Moment bounds for a dimer of face-sharing t₂g ions with nine electrons

The cluster has six orbitals and nine electrons, with model parameters in eV:
- ions A and B: orbitals a, e and e′ at ε = 0, with a raised by 1; U = 3, J = 0.7
Each atom has Σ εᵢnᵢ + U Σ nᵢ↑nᵢ↓, plus Kanamori's (U − 5J/2)nᵢnⱼ − 2J Sᵢ·Sⱼ + J(c†ᵢ↑c†ᵢ↓cⱼ↓cⱼ↑ + h.c.) for each pair of its orbitals. The hopping −t Σσ (c†ᵢσ cⱼσ + h.c.) has t = 0.8 for A(a)–B(a); t = −0.2 for A(e)–B(e) and A(e′)–B(e′).

E(S) is this finite model's lowest energy with total spin S, measured from 26.9 eV, the rounded minimum without hopping. Do high-degree operators on single atoms or bilinears between atoms give the better lower bound?

Bounds are rounded outwards (lower ones down, upper ones up, after a tiny safety margin that can shift even round values). Gaps and percentages come from the printed numbers, and those marked ≤ are rounded up.

Writing n(s) for n electrons with spin s, the interacting atoms have these lowest energies at and near their fillings:
- A and B: 3(1/2) at 5.279; 3(3/2) at 3.7; 4(0) at 10.676; 4(1) at 9.9; 5(1/2) at 17; 6(0) at 26

Without hopping, a lowest state has 4(1) on A and 5(1/2) on B, at 9.9 + 17. With it, numerical eigenvectors give E(1/2) ≤ −0.78228 and E(3/2) ≤ −0.19999. For certified lower bounds we minimize ⟨H⟩ over symmetric moments that make ⟨X†Y⟩ positive semidefinite for X and Y in one list for the whole cluster, in a state annihilated by Σnᵢ − 9, by the total Sᶻ − S and S⁺, and by operators that lead to an impossible sector. The list always has 1, c, c† and the bilinears within each atom.

One route adds the bilinears between atoms, which gives the D, Q and G conditions. The other makes each interacting atom's density matrix positive, and adds the spin-½ parts of its cubic operators c†cc and quintic ones c†c†ccc, with adjoints, in which just one orbital, a hopping one, appears an odd number of times. For example, with A's orbitals numbered in order, the commutator of c₁↑ with that atom's energy is c₁↑ + 3n₁↓c₁↑ + 0.9n₂↑c₁↑ + 1.6n₂↓c₁↑ − 0.7S⁻₂c₁↓ + 0.7c†₁↓c₂↓c₂↑ + 0.9n₃↑c₁↑ + 1.6n₃↓c₁↑ − 0.7S⁻₃c₁↓ + 0.7c†₁↓c₃↓c₃↑. Spin dressing adds Sᶻc↑ + S⁻c↓, with an ion's spin and another atom's hopping electron.

constraints | moments for each S | seconds | E(1/2) ≥ | E(3/2) ≥ | gap/|E(1/2)|
atomic density matrices | 106, 106 | 0.3 | −1.801 | −0.20001 | 130%
those + cubic | 216, 216 | 0.8 | −0.8768 | −0.20001 | 12%
those + cubic + quintic | 1254, 1254 | 30 | −0.8422 | −0.20001 | 7.7%
DQG | 96, 96 | 0.2 | −0.8168 | −0.2109 | 4.4%
DQG + atomic density matrices | 134, 134 | 0.7 | −0.8168 | −0.20001 | 4.4%
both routes | 1260, 1260 | 28 | −0.78256 | −0.20001 | 0.036%
both + spin dressing | 1368, 1368 | 41 | −0.78252 | −0.20001 | 0.031%

For the doublet, which hopping takes down to −0.782 eV, the atomic route leaves 1.7 times the gap that DQG does. The trial states put the quartet 582.29 meV above the doublet, and the table proves at least 582.27 meV. These are some uncertified optimal moments for S = 1/2, each rounded on its own, where a hop is Σσ (c†c + h.c.).

mean of | first row | with cubic | DQG | last row | trial state, symmetrized
electrons in A(a) | 1.000 | 1.023 | 1.008 | 1.005 | 1.005
electrons in A(e) | 1.750 | 1.738 | 1.746 | 1.748 | 1.748
spin squared on A | 1.375 | 1.181 | 1.131 | 1.145 | 1.146
hop A(a)–B(a) | 2.000 | 1.379 | 1.395 | 1.405 | 1.405
hop A(e)–B(e) | −0.500 | −0.523 | −0.396 | −0.417 | −0.416
spin product of A and B | −1.000 | −0.806 | −0.756 | −0.770 | −0.771

Scaling every hopping changes the comparison as follows.

S | factor | E(S) ≤ | with cubic | gap | DQG | gap
1/2 | 0.25 | −0.0723 | −0.1077 | 49% | −0.1074 | 49%
1/2 | 0.5 | −0.2377 | −0.3060 | 29% | −0.2752 | 16%
1/2 | 2 | −2.2664 | −2.3550 | 3.9% | −2.2832 | 0.74%
1/2 | 4 | −5.6457 | −5.6972 | 0.91% | −5.6514 | 0.10%
3/2 | 0.25 | −0.049999 | −0.050002 | ≤0.01% | −0.050002 | ≤0.01%
3/2 | 0.5 | −0.099999 | −0.100006 | ≤0.01% | −0.100001 | ≤0.01%
3/2 | 2 | −1.1159 | −1.1379 | 2.0% | −1.1199 | 0.36%
3/2 | 4 | −3.44726 | −3.4506 | 0.097% | −3.44801 | 0.022%